Two unequal rooms joined by two doors

The hard box 0 < x < 11, 0 < y < 6 has a thin hard wall at x = 8, open for 1 < y < 2 and 3 < y < 4. Bound the lowest levels of the continuum −∇².

Bounds, including those on the lowest level's shift, are rounded outwards (lower ones down, upper ones up). Gaps, percentages and the shift come from the printed numbers.

Without the wall, the first levels are 157π²/4356 = 0.3557 and 265π²/4356 = 0.6004. With the doors shut, the first is 25π²/576 = 0.4283682. At energy E, the mode sin qy with q = mπ/6 has κ = √(q² − E), and with unit value at the wall and zero at both ends, its slope drops there by D = κ(coth 8κ + coth 3κ).

Weinstein's method lowers the levels by relaxing ψ = 0 on the wall to the single condition ∫gψ dy = 0. Take g = 1 on (0, 0.75), 7 on (0.75, 1), 10 on (2, 2.25), 6 on (2.25, 2.75), 12 on (2.75, 3), 12 on (4, 4.25) and 3 on (4.25, 6), so that G = ∫g sin qy dy = [1 + 6 cos(3q/4) − 7 cos(q) + 10 cos(2q) − 4 cos(9q/4) + 6 cos(11q/4) − 12 cos(3q) + 12 cos(4q) − 9 cos(17q/4) − 3 cos(6q)]/q. At E = 0.423:

m | κ | D | G | G²/D ≤
1 | 0.385803i | −6.817 | 13.775 | −27.83
2 | 0.82075 | 1.654 | −0.855 | 0.45
3 | 1.4298 | 2.860 | 0.879 | 0.28
4 | 1.991 | 3.982 | −4.063 | 4.15
5 | 2.536 | 5.072 | 2.119 | 0.89
6 | 3.0735 | 6.147 | 6.787 | 7.50
7 | 3.607 | 7.214 | 2.514 | 0.88
8 | 4.138 | 8.276 | −5.968 | 4.31
9 | 4.6673 | 9.335 | 0.867 | 0.09
10 | 5.195 | 10.39 | −0.846 | 0.07

The later terms add at most 5.86, for a total of at most −3.35. A negative total means that the constraint removes the one level below E, so λ₁ ≥ 0.423. From above, let ψ solve −∇²ψ = Eψ in each room. Across the doors it is piecewise linear, with 0 at the ends and 2 at 1.5 and 3 at 3.5. Its transform is F = [−4 sin(q) + 8 sin(3q/2) − 4 sin(2q) − 6 sin(3q) + 12 sin(7q/2) − 6 sin(4q)]/q². At E = 0.426:

m | κ | D | F | F²D ≤
1 | 0.3896721i | −15.923 | 2.1437 | −73.17
2 | 0.8189 | 1.650 | 0.244 | 0.10
3 | 1.4288 | 2.858 | −0.336 | 0.33
4 | 1.990 | 3.980 | 1.185 | 5.59
5 | 2.5353 | 5.071 | −0.276 | 0.39
6 | 3.073 | 6.146 | −2.0264 | 25.24
7 | 3.6066 | 7.213 | −0.239 | 0.42
8 | 4.1376 | 8.275 | 0.8884 | 6.54
9 | 4.667 | 9.334 | −0.2174 | 0.45
10 | 5.195 | 10.39 | 0.136 | 0.20

The later terms add at most 22.88, for a total of at most −11.03. This has the sign of ∫|∇ψ|² − Eψ², so λ₁ ≤ 0.426. With several functions of each kind the sums become matrices, whose negative eigenvalues count the levels. The first row below starts afresh, with a constant g on each piece of wall and a single hat function in each door, and later rows subdivide these, most finely near the wall's tips.

functions g, ψ | λ₁ | λ₂ | λ₃ | λ₄ | λ₁'s gap/shift | time
3, 2 | 0.4217 to 0.4256 | 0.859 to 0.879 | 1.240 to 1.249 | 1.243 to 1.316 | 99% | 0.1 s
11, 6 | 0.4239 to 0.4250 | 0.8707 to 0.8759 | 1.246 to 1.248 | 1.282 to 1.303 | 28% | 0.2 s
21, 14 | 0.42427 to 0.42455 | 0.8725 to 0.8739 | 1.246 to 1.248 | 1.289 to 1.295 | 7.1% | 0.2 s
45, 34 | 0.424397 to 0.424419 | 0.8731 to 0.8733 | 1.246 to 1.247 | 1.291 to 1.293 | 0.56% | 0.5 s

The shift of λ₁ from the shut room is 0.003949 to 0.003972, and the table divides by the first. That is 5.4% of what removing the wall would give, with 33% of it open.